Bottom of the lowest band, from local energies, in a hexagonal lattice with space group P6/m

A particle in the infinite continuum has H = −∇² + V, where

V = −2.5 C₁ − 1.5 C₂
C₁ = [cos x + cos y + cos(x − y)] cos z
C₂ = cos(3x − y) + cos(2x − 3y) + cos(x + 2y)

The coordinates are the phases bᵢ·r of the cell's reciprocal basis, so ∇² = ∂x² + ∂x∂y + ∂y² + 0.5∂z², with energies in units of ħ²b₁²/2m. Reciprocal vectors G = (h, j, l) have integer entries, and |G|² = h² + hj + j² + 0.5l². Bound the least energy E₀, which is measured from V's mean.

Bounds are rounded outwards (lower ones down, upper ones up). Percentages come from the printed numbers.

Term by term, V ≥ v = −(2.5×3 + 1.5×3) = −12. To improve on E₀ ≥ −12, write H = (∇ + ∇S)†·(∇ + ∇S) + ε, with S real and periodic. Here ε = V + ∇²S − |∇S|² is the local energy of exp(−S). The first term is nonnegative and annihilates exp(−S), so min ε ≤ E₀ ≤ max ε (Barta).

Build S from C₁ and C₂. Each symmetrized wave C below has −∇²C = tC, so its coefficient in ∇Cᵢ·∇Cⱼ is that in CᵢCⱼ times (tᵢ + tⱼ − t)/2.

wave | t | size at most
C₁ | 1.5 | 3
C₂ | 7 | 3
C₃ = cos x + cos y + cos(x − y) | 1 | 3
C₄ = cos 2z | 2 | 1
C₅ = cos(2x − y) + cos(x − 2y) + cos(x + y) | 3 | 3
C₆ = [cos x + cos y + cos(x − y)] cos 2z | 3 | 3
C₇ = [cos(2x − y) + cos(x − 2y) + cos(x + y)] cos z | 3.5 | 3
C₈ = cos 2x + cos 2y + cos(2x − 2y) | 4 | 3
C₉ = [cos 2x + cos 2y + cos(2x − 2y)] cos z | 4.5 | 3
C₁₀ = [cos(2x − y) + cos(x − 2y) + cos(x + y)] cos 2z | 5 | 3
C₁₁ = [cos 2x + cos 2y + cos(2x − 2y)] cos 2z | 6 | 3
C₁₂ = [cos(3x − 2y) + cos(2x + y) + cos(x − 3y)] cos z | 7.5 | 3
C₁₃ = [cos 3x + cos 3y + cos(3x − 3y)] cos z | 9.5 | 3
C₁₄ = [cos(4x − 2y) + cos(2x − 4y) + cos(2x + 2y)] cos z | 12.5 | 3
C₁₅ = [cos(4x − y) + cos(3x − 4y) + cos(x + 3y)] cos z | 13.5 | 3
C₁₆ = cos(5x − 4y) + cos(4x + y) + cos(x − 5y) | 21 | 3
C₁₇ = cos(6x − 2y) + cos(4x − 6y) + cos(2x + 4y) | 28 | 3

C₁² = 3/4 + (1/2) C₃ + (3/4) C₄ + (1/2) C₅ + (1/2) C₆ + (1/4) C₈ + (1/2) C₁₀ + (1/4) C₁₁, so |∇C₁|² = 9/8 + (1/2) C₃ + (3/8) C₄ − (1/8) C₈ − (1/2) C₁₀ − (3/8) C₁₁
C₁C₂ = (1/2) C₇ + (1/2) C₉ + (1/2) C₁₂ + (1/2) C₁₃ + (1/2) C₁₄ + (1/2) C₁₅, so ∇C₁·∇C₂ = (5/4) C₇ + C₉ + (1/4) C₁₂ − (1/4) C₁₃ − C₁₄ − (5/4) C₁₅
C₂² = 3/2 + C₂ + C₁₆ + (1/2) C₁₇, so |∇C₂|² = 21/2 + (7/2) C₂ − (7/2) C₁₆ − (7/2) C₁₇

For S = s₁C₁ + s₂C₂, ε has mean −1.125 s₁² − 10.5 s₂², and its terms include C₁ times −2.5 − 1.5 s₁ and C₂ times −1.5 − 7 s₂ − 3.5 s₂².

The coefficients −5/3 and −3/14 would make ∇²S cancel V. Tuned for a term-by-term estimate, S = −0.24 C₂ gives
ε = −0.6048 − 2.5 C₁ − 0.0216 C₂ + 0.2016 C₁₆ + 0.2016 C₁₇.
The waves add up to at most 8.775 in size, so E₀ ≥ −9.38.

Tuned for the true minimum, S = −0.87 C₁ − 0.14 C₂ gives
ε = −1.0573125 − 1.195 C₁ − 0.5886 C₂ − 0.37845 C₃ − 0.2838375 C₄ − 0.3045 C₇ + 0.0946125 C₈ − 0.2436 C₉ + 0.37845 C₁₀ + 0.2838375 C₁₁ − 0.0609 C₁₂ + 0.0609 C₁₃ + 0.2436 C₁₄ + 0.3045 C₁₅ + 0.0686 C₁₆ + 0.0686 C₁₇.
Subdivision proves −5.93 ≤ ε ≤ 2.7 everywhere.

Since min ε is concave in S, it can be maximized numerically, and then proved by subdivision. The listed waves join S in order of their terms' sizes in the last ε above. The shortfall is measured from the upper end of −5.3024 ≤ E₀ ≤ −5.3023, which Ritz's method and a Schur complement give in 460 fully symmetric functions (the ground state is positive, so it has that symmetry).

waves in S | rounded coefficients of C₁, C₂ | E₀ ≥ | relative shortfall | time
C₁ and C₂ | −0.87, −0.14 | −5.93 | 12% | 0.9 s
+ C₃, C₁₀ | −0.96, −0.087 | −5.65 | 6.6% | 0.8 s
+ C₇, C₁₁, C₁₅ | −1.1, −0.11 | −5.42 | 2.2% | 0.7 s
+ C₄, C₈, C₉, C₁₄, C₁₆ | −0.96, −0.12 | −5.379 | 1.4% | 0.9 s

Second-order perturbation theory gives −2.5²×(3/4)/1.5 − 1.5²×(3/2)/7 ≈ −3.607, which is provably too high, by about 32% of |E₀|.

Scale V by λ, and compare the first row's bound and relative shortfall with those of the Schur complement on the 16 functions of least t, which lowers λV among the rest to a floor proved afresh for each λ. Barta's bounds use the unrounded coefficients.

λ | E₀ at most | floor of λV | rounded coefficients in S | Barta | Schur
0.25 | −0.3001 | −3 | −0.35, −0.050 | −0.661 (120%) | −0.3046 (1.5%)
1 | −5.3023 | −12 | −0.87, −0.14 | −5.93 (12%) | −6.97 (31%)
4 | −33.62 | −48 | −1.8, −0.31 | −34.36 (2.2%) | −47.2 (40%)

Barta's bound is the higher only at λ = 1 and 4.